Vibrational levels v = 0 to 4 of ¹¹⁴Cd⁸¹Br

The ²Σ⁺ state of ¹¹⁴Cd⁸¹Br, not rotating and with electron spin ignored, is modelled in cm⁻¹ on the whole line by

H = −0.6984 d²/dx² + V, V = 17450y² + 300y³ + 800y⁴ − 600y⁵, y = 1 − e⁻ˣ < 1.

Here x = 1.4(r − 2.5) for a bond length r in Å, and the reduced mass 47.309 u gives the kinetic coefficient K = 0.6984. V was fitted to CCSD(T)/def2-TZVPP energies from 2.33 to 2.87 Å (rms error 0.1 cm⁻¹ about its unrounded minimum) and made to keep a single well outside that range; the rounded numbers define H.

Enclose the eigenvalues E₀ < … < E₄. Could a single Morse curve have these 5 levels? All claims are about this model, not about experiment.

Bounds, including derived ones and any figure marked "at least", are rounded outwards (lower ones down, upper ones up). Unless stated otherwise, widths and differences come from the printed numbers.

A lower bound on E₄ from a trial function needs one on E₅ first. The Morse curve M = 17500(y + 0.0003)² − 2 lies under V, since V − M ≈ 1.998 − 10.5y − 50y² + 300y³ + 800y⁴ − 600y⁵ is never negative for y ≤ 1 (Sturm's theorem). Its levels, 221.1726(v + ½) − 0.6984(v + ½)² − 2, are lower bounds by the min–max principle: E₀ ≥ 108.4, E₁ ≥ 328.1, E₂ ≥ 546.5, E₃ ≥ 763.5, E₄ ≥ 979.1 and E₅ ≥ 1193.3.

As trial functions take φ_v = exp(−(157.84 − v)x − 158.3e⁻ˣ) L_v^(315.68 − 2v)(316.6e⁻ˣ), with L a Laguerre polynomial. They are the eigenfunctions of a Morse curve close to 17501(y + 0.000253)², and their mean energies ε and variances σ² are rational. Kato's inequalities, ε − σ²/(β − ε) ≤ E_v ≤ ε + σ²/(ε − α) for E_(v−1) ≤ α < ε < β ≤ E_(v+1), pass each level's best bound so far to its neighbour. Going down, the first step is 980.708386 − 0.74972/(1193.3 − 980.708386) for E₄. Going up from E₀ ≤ 110.24808, the first step is 329.770654 + 0.30939/219.522574 for E₁.

v | ε | σ² | lower | upper
0 | 110.248072 | 0.1627 | 110.24733 | 110.24808
1 | 329.770654 | 0.30939 | 329.76923 | 329.77207
2 | 548.023572 | 0.28616 | 548.02225 | 548.02489
3 | 765.003807 | 0.34306 | 765.00221 | 765.00539
4 | 980.708386 | 0.74972 | 980.70485 | 980.71187

Lehmann's method uses all functions at once: if (H − λ)(H − 1193.3) is negative on a j-dimensional space, at least j levels lie between λ and 1193.3, and as at most 5 lie below that, E_(5−j) > λ. Take exp(−(153.84 + k)x − 158.3e⁻ˣ) for k = 0, …, N − 1, which span φ₀ to φ₄ at N = 5. With Ritz values from above, the widths, in parts per million of the fundamental (219.5 cm⁻¹), are as follows. The first row is the table above, and the others are taken before rounding. Only the first row's time includes optimizing the exponents.

functions | E₀ | E₁ | E₂ | E₃ | E₄ | time
one each | 3.4 | 13 | 12 | 14 | 32 | 500 ms
N = 5 | <0.001 | 0.0064 | 1.1 | 2.9 | 14 | 9 ms
N = 9 | <0.001 | <0.001 | <0.001 | <0.001 | 0.016 | 8 ms
N = 13 | <0.001 | <0.001 | <0.001 | <0.001 | <0.001 | 10 ms

For v = 1 and 2, ε is provably below E_v (by up to 0.00012), so the mean alone would have been a false upper bound. The best of these enclosures for ¹¹⁴Cd⁸¹Br, rounded outwards, are:

v | E_v | E_v − 2E_(v−1) + E_(v−2)
0 | [110.24742, 110.24743] | –
1 | [329.77066, 329.77067] | –
2 | [548.02369, 548.02370] | [−1.27023, −1.27019]
3 | [765.00344, 765.00345] | [−1.27330, −1.27326]
4 | [980.70689, 980.70690] | [−1.27632, −1.27628]

A Morse spectrum has equal second differences, so these levels are not one. Extrapolating it from the lowest three gives 6E₂ − 8E₁ + 3E₀ for v = 4. That lies in [980.71904, 980.71921], and is too high by at least 0.012 cm⁻¹.

Gaps and ratios use the printed bounds unless stated. Intermediate decimals and uncertified values are each rounded from full precision.